Using the spin of an open shell in a 2-RDM bound: 6 electrons in 7 orbitals of CrCH₂

CrCH₂. It lies in the yz plane. Bond lengths in Å: Cr–C 1.84. We keep 6 electrons in 7 localized ROHF/def2-SVP orbitals of the quintet, and freeze the other 26. Filled in the mean field: 1 = σ(Cr–C). Half filled: 2 = dyz(Cr), 3 = dxy(Cr), 4 = dx²−y²(Cr), 5 = dxz(Cr). Empty: 6 = sd(Cr), 7 = σ*(Cr–C).

H = Σ h_pq E_pq + ½ Σ (pq|rs)(E_pq E_rs − δ_qr E_ps), where E_pq = a_p†a_q + b_p†b_q, and a and b annihilate up and down electrons. Our bounds are for this finite model, defined by these rounded integrals, with h_pq = h_qp, (pq|rs) = (qp|rs) = (rs|pq) and all others zero. Repulsion integrals under 5 were replaced by their mean field. All energies are in millihartree.
h11 = −2577, h22 = −3372, h33 = −3356, h44 = −3347, h55 = −3222, h66 = −2645, h77 = −2228, h14 = −51, h16 = 398, h17 = −185, h46 = −35, h47 = −37, h67 = 687
(11|11) = 544, (11|22) = 408, (11|33) = 388, (11|44) = 388, (11|55) = 396, (11|66) = 343, (11|77) = 397, (22|22) = 780, (22|33) = 721, (22|44) = 723, (22|55) = 686, (22|66) = 540, (22|77) = 464, (33|33) = 783, (33|44) = 747, (33|55) = 688, (33|66) = 535, (33|77) = 448, (44|44) = 779, (44|55) = 683, (44|66) = 533, (44|77) = 448, (55|55) = 709, (55|66) = 524, (55|77) = 452, (66|66) = 445, (66|77) = 377, (77|77) = 389
(12|12) = 9, (14|14) = 5, (15|15) = 7, (16|16) = 26, (17|17) = 99, (23|23) = 30, (24|24) = 29, (25|25) = 28, (26|26) = 14, (27|27) = 12, (34|34) = 17, (35|35) = 28, (36|36) = 24, (37|37) = 12, (45|45) = 29, (46|46) = 25, (47|47) = 13, (56|56) = 14, (57|57) = 12, (67|67) = 74
(11|16) = −55, (11|17) = −107, (11|47) = 6, (11|67) = −60, (22|14) = 15, (22|16) = −94, (22|17) = 78, (22|47) = 18, (22|67) = −179, (33|14) = 12, (33|16) = −82, (33|17) = 78, (33|46) = 16, (33|47) = 8, (33|67) = −169, (44|14) = 13, (44|16) = −82, (44|17) = 78, (44|46) = 13, (44|47) = 10, (44|67) = −168, (55|14) = 10, (55|16) = −87, (55|17) = 72, (55|46) = 23, (55|67) = −169, (66|14) = 8, (66|16) = −59, (66|17) = 53, (66|46) = 10, (66|47) = 5, (66|67) = −118, (77|14) = 6, (77|16) = −56, (77|17) = −11, (77|46) = 5, (77|47) = 6, (77|67) = −88
(12|24) = −6, (12|26) = −5, (12|27) = 7, (12|35) = 5, (13|37) = 6, (14|47) = 6, (14|67) = −5, (15|23) = 5, (15|45) = 5, (15|57) = 6, (16|67) = 38, (17|67) = −33, (23|45) = 13, (23|57) = 6, (24|26) = 6, (24|27) = −6, (24|35) = −12, (25|36) = 12, (25|37) = −7, (26|27) = −7, (26|35) = −5, (27|35) = 7, (36|37) = −12, (45|57) = 7, (46|47) = −11, (46|67) = −5

How cheaply can we narrow the window on the energy E of the lowest quintet, and how much comes from its spin alone? The variational 2-RDM (two-electron reduced density matrix) lower bound, or bootstrap, is a semidefinite program. Its unknowns are the one- and two-body moments (expectation values), and it minimizes ⟨H⟩ under conditions that the true state meets. The moments that it finds, the minimizer, need not be those of any state. They can be taken real, and averaged over spin rotations and the changes of orbitals' signs that leave H unchanged. For an open shell, averaging over rotations makes the program smaller but the bound weaker. We start with the sum rules ⟨N⟩ = 6, ⟨E_pq N⟩ = 6⟨E_pq⟩ and ⟨S²⟩ = 6, and with ⟨O†O⟩ ≥ 0 for every O that removes two electrons (the P condition), adds two (Q) or moves one (G). Our plan from the start is to take the state with Sz = S in place of the average over rotations. In the first step we compare that with some cheap conditions, and then we set a target for the gap. At each later step we try further conditions, going on to larger ones, up to a limit, if none gains much. We shortlist them by their results, and from that list keep the cheapest that meets the target, or else the cheapest that gains at least two thirds as much as the best.

For orbital 1, say, α1 = a1†a1, β1 = b1†b1, n1 = E11, q1 = n1 − 1, S1 is its spin, and s1 and d1 project on single and double occupation. A configuration lists the number of electrons in each orbital. The upper bound comes from a trial state, here the lowest quintet eigenvector, at −10703.543. Its main configurations, with their weights rounded down, are 2111010 90.2%, 2111001 4.7%, 1111011 2.8%, 0111012 1.3%, 1111020 0.45%, 2110011 0.14%. Numbers are computed in floating point unless they are called proved. Proved bounds are rounded outwards. Unproved energies and gains can be off by 1 in their last digit, as we round them so that they add up. Working uses the printed numbers, an expectation value given without working uses the unrounded moments, and a 0 may be a small number rounded.

Step 1. P, Q and G give −10716.001, which leaves a gap of 12.458. We show a few of the moments, rounded, in units of 10⁻³. We mostly pick ones that differ a lot from the trial state's, or that a test below depends on.
moment | meaning | trial state | minimizer
d7 | σ*(Cr–C) doubly occupied | 15 | 30
n5 | electrons in dxz(Cr) | 1 | 577
s6 | sd(Cr) singly occupied | 947 | 691
q3q4 | excess electrons in dxy(Cr) times excess electrons in dx²−y²(Cr) | 0 | −77
S3·S5 | spin correlation of dxy(Cr) and dxz(Cr) | 0 | 120
S4·S5 | spin correlation of dx²−y²(Cr) and dxz(Cr) | 0 | 126
E71² | a pair from σ(Cr–C) to σ*(Cr–C) | −224 | −283
Against the trial state, the minimizer changes the terms of H that move no electrons by +0.95. Among the others, it saves most on moving a pair from σ(Cr–C) to σ*(Cr–C) (−5.85), then an electron from dx²−y²(Cr) to sd(Cr) (−3.85), then two electrons from dyz(Cr) and dxy(Cr) to dxz(Cr) and sd(Cr) (−3.05).

In this step we search separately for inequalities that involve the total spin, and reserve up to two numbered tests for them, even if other kinds of test promise more. To find the other numbered tests, we scan thousands of simple inequalities at the minimizer, and pick a few that it breaks, favouring short ones with a large estimated gain.

(1) Let T = S3 + S4, the spin of dxy(Cr) and dx²−y²(Cr), and R = S − T. They must couple to spin 2, so T·S = ½(S² + T² − R²) is 0 if T² = 0, and otherwise has these ranges: T² = ¾, −1 to 3/2; T² = 2, −2 to 3. So 3 + 6 T² − 5 T·S ≥ 0.
⟨T²⟩ = ⟨¾ s3 + ¾ s4 + 2 S3·S4⟩ = ¾(899) + ¾(878) + 2(175) ≈ 1683
⟨T·R⟩ = ⟨S1·S3 + S2·S3 + S3·S5 + S3·S6 + S3·S7 + S1·S4 + S2·S4 + S4·S5 + S4·S6 + S4·S7⟩ = −10 + 206 + 120 + 168 + 16 + (−2) + 192 + 126 + 160 + 13 = 989
With T·S = T² + T·R, ⟨3 + 6 T² − 5 T·S⟩ = ⟨3 + T² − 5 T·R⟩ = 3000 + 1683 − 5(989) = −262, which is impossible. The trial state gives 26.8.

(2) While σ*(Cr–C) holds one electron, the other orbitals have spin 3/2 or 5/2, to make 2 in all. Then S7·S = ½(S² + S7² − (S − S7)²) is 3/2 or −1. So S7·S ≤ (3/2) s7.
⟨S7·S⟩ = ⟨¾ s7 + S1·S7 + S2·S7 + S3·S7 + S4·S7 + S5·S7 + S6·S7⟩ = ¾(36) + (−7) + 16 + 16 + 13 + 14 + 9 = 88
⟨(3/2) s7 − S7·S⟩ = (3/2)(36) − 88 = −34, which is impossible. The trial state gives 0.9.

(3) X = −q3 − q4, or 2 less the electrons in dxy(Cr) and dx²−y²(Cr), takes integer values, so X² ≥ X.
⟨X⟩ = ⟨−q3 − q4⟩ = −(−100) − (−121) = 221
⟨X²⟩ = ⟨2 − s3 − s4 + 2 q3q4⟩ = 2000 − 899 − 878 + 2(−77) = 69
⟨½X(X − 1)⟩ = ½(69) − ½(221) = −76, which is impossible. The trial state gives 0.1.

Erdahl's T1 condition is ⟨O†O + OO†⟩ ≥ 0 for any sum O of products of three annihilators. The three-body terms cancel. T2 is like T1, but for products of a creator followed by two annihilators. Braces limit O to some orbitals. Three sets in braces give the orbitals for each of O's three factors. Doublet or quartet limits O to that spin. We can ask that a few orbitals have a positive reduced density matrix, with only the electron numbers and spins that the other orbitals can complete. Its higher moments are new unknowns, shared with any other condition on those orbitals.
A condition's cost is its number of Lagrange multipliers: one for an equation or inequality, and r(r + 1)/2 for each spin block with r rows, which makes 3724 for P, Q and G. Its least eigenvalue is that of its matrix at the current minimizer, in the moments' units, with a row for each distinct product of operators. Its gain is the rise in the bound when we add it and solve again. A density matrix has a row for each allowed state. Higher moments are chosen to make the least eigenvalue as large as possible, even where kept conditions share them.
Instead of averaging over rotations, we can take the member |ψ⟩ of the multiplet with Sz = S. Its up and down moments are then separate unknowns, the sum rules say that N↑ − 5, N↓ − 1 and S₊ = Σ a_p†b_p annihilate it, and each block has one change in Sz instead of one spin.
To search for good orbitals for a type of condition, we estimate the gains of many choices, solve with up to three of the most promising, and list the best. Other candidates may just take the orbitals of a numbered test. In all we solve with 16 conditions, and list 11.
condition | cost | least eigenvalue | gain
(1) alone | 1 | – | 0.608
(2) alone | 1 | – | 0.342
(2) for every choice of orbitals | 7 | – | 0.746
density matrix of {3,4} | 14 | −15 | 1.553
(3) for every choice of orbitals | 21 | – | 2.493
(1) for every choice of orbitals | 21 | – | 1.696
quartet T2 on {1,4,6,7} | 300 | −14 | 0.774
T1 on {1,4,5,6,7} | 875 | −19 | 2.562
T1 on {1,6,7}{1,2,5,6,7}{1,3,4,6,7} | 2671 | −17 | 3.006
T2 on {1,2,4,5,6,7}†{1,7}{1,5,6} | 2676 | −16 | 1.833
P, Q and G for Sz = S | 10675 | – | 12.097
Taking Sz = S gains most in this table, but we put a low cap on the others' cost. Adding all of T1 instead would gain 3.601 at a cost of 6958. As planned, we take Sz = S from now on, and the gap falls to 0.361. We set a target of 0.05.

Step 2. The unit is now 10⁻⁴.
moment | meaning | trial state | minimizer
n5 | electrons in dxz(Cr) | 11 | 121
q3n5 | excess electrons in dxy(Cr) times electrons in dxz(Cr) | −7 | −34
α2 − β2 | spin density of dyz(Cr) | 9983 | 9949
α5 − β5 | spin density of dxz(Cr) | 7 | 116
E52E73 | electrons from dyz(Cr) to dxz(Cr) and from dxy(Cr) to σ*(Cr–C) | 209 | 455

The negative eigenvalues of the whole T1 matrix, over spin orbitals, add up to −210 in those units, with most weight on products of the orbitals 157 (9%), 266 (6%), 156 (5%) and 267 (5%). Those of T2 add up to −623, led by 7†17 (4%), 1†37 (3%), 3†17 (3%) and 1†26 (3%).

(4) X = α3 + β3 + α5 − 1 takes integer values, so X(X − 1) ≥ 0.
⟨½X(X − 1)⟩ = ⟨1 − α3 − β3 − α5 + α3β3 + α3α5 + β3α5⟩ = 10000 − 9961 − 14 − 118 + 0 + 79 + 5 = −9, which is impossible. The trial state gives 0.

T2′ extends T2 by letting each of its two squares add its own single annihilators, on any of the same orbitals, to O. Spin-resolved P, Q and G count only the part of O|ψ⟩ whose spin equals its Sz = M ≥ 0. With O′ = [S₊, O] and O″ = [S₊, O′], its squared norm is ⟨O†O⟩ − ⟨O′†O′⟩/(2M + 2) + ⟨O″†O″⟩/(2(2M + 2)(2M + 3)). The Brillouin conditions are ⟨[H, E_pq]⟩ = 0, which holds in any eigenstate.
We solve with 20 conditions, and list 12. From a long list like this one we also drop some at random, but never the best of all.
condition | cost | least eigenvalue | gain
(4) alone | 1 | – | 0.027
Brillouin conditions | 21 | – | 0.000
(4) for every choice of orbitals | 42 | – | 0.040
density matrix of {1,5,6} | 109 | – | 0.033
spin-resolved Q | 1687 | 0 | 0.000
spin-resolved P | 1687 | 0 | 0.000
T2′ on {4,6,7}†{6,7}{1,6,7} | 1812 | −4.0 | 0.009
T2′ on {1,5,6} | 1896 | −5.1 | 0.010
T1 on {2,3,4,5,6} | 2660 | −9.6 | 0.132
T2 on {1,2,6,7}†{3,5}{2,6,7} | 5856 | −19 | 0.046
T2 on {1,3,7}†{2,5}{1,3,6,7} | 5856 | −21 | 0.078
spin-resolved G | 7301 | −5.3 | 0.036
Nothing comes from the Brillouin conditions, since P, Q and G are the same in any orbitals, so that no rotation of the minimizer can lower its energy. We keep T1 on {2,3,4,5,6}, and the gap falls to 0.229.

Step 3. The unit is now 10⁻⁵.
moment | meaning | trial state | minimizer
n5 | electrons in dxz(Cr) | 113 | 835
α2 − β2 | spin density of dyz(Cr) | 99827 | 99602
α5 − β5 | spin density of dxz(Cr) | 71 | 779
S4·S5 | spin correlation of dx²−y²(Cr) and dxz(Cr) | 18 | 155
E52E73 | electrons from dyz(Cr) to dxz(Cr) and from dxy(Cr) to σ*(Cr–C) | 2094 | 3594

The negative eigenvalues of T1 add up to −1375, led by 157 (11%), 156 (5%), 366 (5%) and 127 (4%). Those of T2 add up to −4007, led by 7†17 (4%), 3†17 (4%), 1†36 (3%) and 7†36 (3%).

We solve with 11 conditions, and list 8.
condition | cost | least eigenvalue | gain
Brillouin conditions | 21 | – | 0.001
density matrix of {1,5,6} | 109 | – | 0.012
spin-resolved Q | 1687 | 0 | 0.000
spin-resolved P | 1687 | 0 | 0.000
T1 on {2,5}{3,4,6}{3,4,7} | 1796 | −71 | 0.096
T2′ on {1,3,7}†{2,5}{3,6,7} | 4764 | −95 | 0.023
T2 on {1,3,7}†{2,5}{1,3,6,7} | 5856 | −106 | 0.035
spin-resolved G | 7301 | −38 | 0.023
We keep T1 on {2,5}{3,4,6}{3,4,7}, and the gap falls to 0.133.

Step 4.
moment | meaning | trial state | minimizer
n5 | electrons in dxz(Cr) | 113 | 661
α5 − β5 | spin density of dxz(Cr) | 71 | 609
α6 − β6 | spin density of sd(Cr) | 93535 | 93367
S4·S5 | spin correlation of dx²−y²(Cr) and dxz(Cr) | 18 | 131
E52E73 | electrons from dyz(Cr) to dxz(Cr) and from dxy(Cr) to σ*(Cr–C) | 2094 | 3326
Against the trial state, the minimizer changes the terms of H that move no electrons by +0.132. Among the others, it saves most on moving two electrons from dyz(Cr) and dxy(Cr) to dxz(Cr) and σ*(Cr–C) (−0.345).

The negative eigenvalues of T1 add up to −948, led by 157 (13%), 127 (7%), 156 (6%) and 366 (5%). Those of T2 add up to −2948, led by 1†27 (5%), 7†17 (4%), 1†36 (3%) and 6†17 (3%).

We solve with 10 conditions, and list 7.
condition | cost | least eigenvalue | gain
Brillouin conditions | 21 | – | 0.000
density matrix of {1,6,7} | 109 | – | 0.017
spin-resolved P | 1687 | 0 | 0.000
spin-resolved Q | 1687 | 0 | 0.000
T2 on {1,3,7}†{2,5}{1,3,6,7} | 5856 | −91 | 0.022
T1 on {2,3,7}{1,2,3,5}{1,2,3,6,7} | 5930 | −91 | 0.070
spin-resolved G | 7301 | −25 | 0.011
We keep T1 on {2,3,7}{1,2,3,5}{1,2,3,6,7}, and the gap falls to 0.063.

Step 5.
moment | meaning | trial state | minimizer
n5 | electrons in dxz(Cr) | 113 | 433
α5 − β5 | spin density of dxz(Cr) | 71 | 380
α6 − β6 | spin density of sd(Cr) | 93535 | 93416
S3·S5 | spin correlation of dxy(Cr) and dxz(Cr) | 0 | 60
E52E73 | electrons from dyz(Cr) to dxz(Cr) and from dxy(Cr) to σ*(Cr–C) | 2094 | 2759

The negative eigenvalues of T1 add up to −347, led by 127 (12%), 566 (10%), 156 (10%) and 137 (9%). Those of T2 add up to −1066, led by 7†17 (7%), 5†17 (4%), 7†56 (4%) and 6†17 (4%).

We solve with 10 conditions, and list 7.
condition | cost | least eigenvalue | gain
Brillouin conditions | 21 | – | 0.001
density matrix of {1,6,7} | 109 | – | 0.014
T2′ on {1,6,7}†{5}{4,6,7} | 1496 | −29 | 0.011
spin-resolved Q | 1687 | 0 | 0.000
spin-resolved P | 1687 | 0 | 0.000
T1 on {2,5}{1,2,4,6,7}{1,4,5,6,7} | 4694 | −42 | 0.044
spin-resolved G | 7301 | −21 | 0.018
The last addition has raised the gain of spin-resolved G from 0.011 to 0.018. We keep the density matrix of {1,6,7}, and the gap falls to 0.049.

That meets the target. All three spin-resolved conditions, in place of our additions, would leave 0.325. Leaving out each addition in turn would lose 0.014, 0.071, 0.067 and 0.014. For comparison, P, Q and G for Sz = S would leave 0.000 with all of T1 at a cost of 23016, or 0.000 with all of T2′ at a cost of 276276.

For the conditions that we kept, the Lagrange multipliers write H as a constant plus terms with nonnegative expectation values (a sum-of-squares certificate, too long to print). Rounding them and the trial state, checking in exact arithmetic and rounding the result outwards proves −10703.593 ≤ E ≤ −10703.543.
Evaluating the certificate in the trial state shows where the remaining gap is, rounded so as to add up: 0.016 in P, 0.002 in Q, 0.012 in G, 0.001 in T1 on {2,3,4,5,6}, 0.005 in T1 on {2,5}{3,4,6}{3,4,7}, 0.007 in T1 on {2,3,7}{1,2,3,5}{1,2,3,6,7} and 0.006 in the density matrix of {1,6,7}.